A Jastrow factor for the transverse-field Ising model on an infinite decorated chain of four sites per cell

Each site has a spin ½ with Pauli matrices X, Y, Z, and a string is a product of these. H is the sum of h over all shifts of the site numbers by multiples of 4. Enclose the ground-state energy per cell, e₀, for
  (a) h = −3Z₁Z₄ − 2Z₂Z₃ − Z₂Z₄ − 3Z₃Z₆ − Z₃Z₈ − 3X₁ − X₂ − 3X₃ − X₄
  (b) h = −Z₁Z₄ − 3Z₂Z₃ − 2Z₂Z₄ − 2Z₃Z₆ − Z₃Z₈ − X₁ − 5X₂ − X₃ − X₄

Bounds are rounded outwards (lower ones down, upper ones up). Percentages come from the rounded numbers as printed.

(a) Call a bond broken if its ZZ term is positive, and let ψ be the product of a factor x for each broken bond. No off-diagonal element of H is positive, so the least value of Hψ/ψ is a lower bound (Barta). Flipping a spin multiplies ψ by x for each of its bonds that breaks, and by 1/x for each that heals. Divide the size of each ZZ coupling into shares for its first and second site. Then Hψ/ψ is a sum over sites of a field term, the coefficient of X times those factors, and a bond term, the shares of the broken bonds minus those of the others. Each site can be minimized separately. Take
bond | x | shares of its two sites
1–4 | 1/2 | 9/4, 3/4
2–3 | 2/3 | 1/4, 7/4
2–4 | 3/4 | 1/2, 1/2
3–6 | 3/5 | 9/4, 3/4
3–8 | 3/4 | 1/2, 1/2
Each line names a site's bonds, up to shifts, and gives its field term plus its bond term for every pattern, in binary order with 1 for broken (00, 01, 10, 11 for two bonds):
  site 1 (1–4), x = (1/2), shares (9/4): −3/2 − 9/4, −6 + 9/4; least −15/4
  site 2 (3–6, 2–3, 2–4), x = (3/5, 2/3, 3/4), shares (3/4, 1/4, 1/2): −3/10 − 3/2, −8/15 − 1/2, −27/40 − 1, −6/5, −5/6, −40/27 + 1, −15/8 + 1/2, −10/3 + 3/2; least −11/6
  site 3 (2–3, 3–6, 3–8), x = (2/3, 3/5, 3/4), shares (7/4, 9/4, 1/2): −9/10 − 9/2, −8/5 − 7/2, −5/2, −40/9 + 1, −81/40 − 1, −18/5, −45/8 + 7/2, −10 + 9/2; least −11/2
  site 4 (3–8, 1–4, 2–4), x = (3/4, 1/2, 3/4), shares (1/2, 3/4, 1/2): −9/32 − 7/4, −1/2 − 3/4, −9/8 − 1/4, −2 + 3/4, −1/2 − 3/4, −8/9 + 1/4, −2 + 3/4, −32/9 + 7/4; least −65/32
So e₀ ≥ −15/4 − 11/6 − 11/2 − 65/32 = −1259/96 ≥ −13.1146.

For an upper bound, take these blocks side by side (unnormalized, with Z = 1 on ↑), repeated every four sites:
  7|↑↑⟩ + |↑↓⟩ + 3|↓↑⟩ + |↓↓⟩ on sites 1 and 4, with ⟨X₁⟩ = 11/15, ⟨X₄⟩ = 1/3, ⟨Z₄⟩ = 14/15, ⟨Z₁Z₄⟩ = 2/3
  4|↑↑⟩ + |↓↑⟩ on sites 3 and 6, with ⟨X₃⟩ = 8/17, ⟨Z₃⟩ = ⟨Z₃Z₆⟩ = 15/17, ⟨X₆⟩ = 0, ⟨Z₆⟩ = 1
A term's mean is the product of its parts' means in the blocks. This gives ⟨h⟩ = −3·(2/3) − 2·(15/17) − 14/15 − 3·(15/17) − (15/17)·(14/15) − 3·(11/15) − 3·(8/17) − 1/3 = −3089/255 ≤ −12.1137.

Hence −13.1146 ≤ e₀ ≤ −12.1137, a gap of 8.3% of the trial energy's depth below the spectrum's mean (at 0). A ring of 12 sites gives −12.222 (uncertified).

(b) Take
bond | x | shares of its two sites
1–4 | 3/5 | 1/2, 1/2
2–3 | 3/5 | 5/2, 1/2
2–4 | 4/5 | 7/4, 1/4
3–6 | 3/4 | 1/4, 7/4
3–8 | 4/5 | 1/2, 1/2
The site terms are
  site 1 (1–4), x = (3/5), shares (1/2): −3/5 − 1/2, −5/3 + 1/2; least −7/6
  site 2 (3–6, 2–3, 2–4), x = (3/4, 3/5, 4/5), shares (7/4, 5/2, 7/4): −9/5 − 6, −45/16 − 5/2, −5 − 1, −125/16 + 5/2, −16/5 − 5/2, −5 + 1, −80/9 + 5/2, −125/9 + 6; least −71/9
  site 3 (2–3, 3–6, 3–8), x = (3/5, 3/4, 4/5), shares (1/2, 1/4, 1/2): −9/25 − 5/4, −9/16 − 1/4, −16/25 − 3/4, −1 + 1/4, −1 − 1/4, −25/16 + 3/4, −16/9 + 1/4, −25/9 + 5/4; least −161/100
  site 4 (3–8, 1–4, 2–4), x = (4/5, 3/5, 4/5), shares (1/2, 1/2, 1/4): −48/125 − 5/4, −3/5 − 3/4, −16/15 − 1/4, −5/3 + 1/4, −3/5 − 1/4, −15/16 + 1/4, −5/3 + 3/4, −125/48 + 5/4; least −817/500
So e₀ ≥ −7/6 − 71/9 − 161/100 − 817/500 ≥ −12.2996.

For an upper bound, take these blocks side by side, repeated every four sites:
  2|↑⟩ + |↓⟩ on site 1, with ⟨X₁⟩ = 4/5, ⟨Z₁⟩ = 3/5
  3|↑⟩ + |↓⟩ on site 2, with ⟨X₂⟩ = 3/5, ⟨Z₂⟩ = 4/5
  7|↑⟩ + |↓⟩ on site 3, with ⟨X₃⟩ = 7/25, ⟨Z₃⟩ = 24/25
  6|↑⟩ + |↓⟩ on site 4, with ⟨X₄⟩ = 12/37, ⟨Z₄⟩ = 35/37
This gives ⟨h⟩ = −(3/5)·(35/37) − 3·(4/5)·(24/25) − 2·(4/5)·(35/37) − 2·(24/25)·(4/5) − (24/25)·(35/37) − 4/5 − 5·(3/5) − 7/25 − 12/37 ≤ −11.2335.

Hence −12.2996 ≤ e₀ ≤ −11.2335, a gap of 9.5% of the trial energy's depth below the spectrum's mean (at 0). A ring of 12 sites gives −11.292.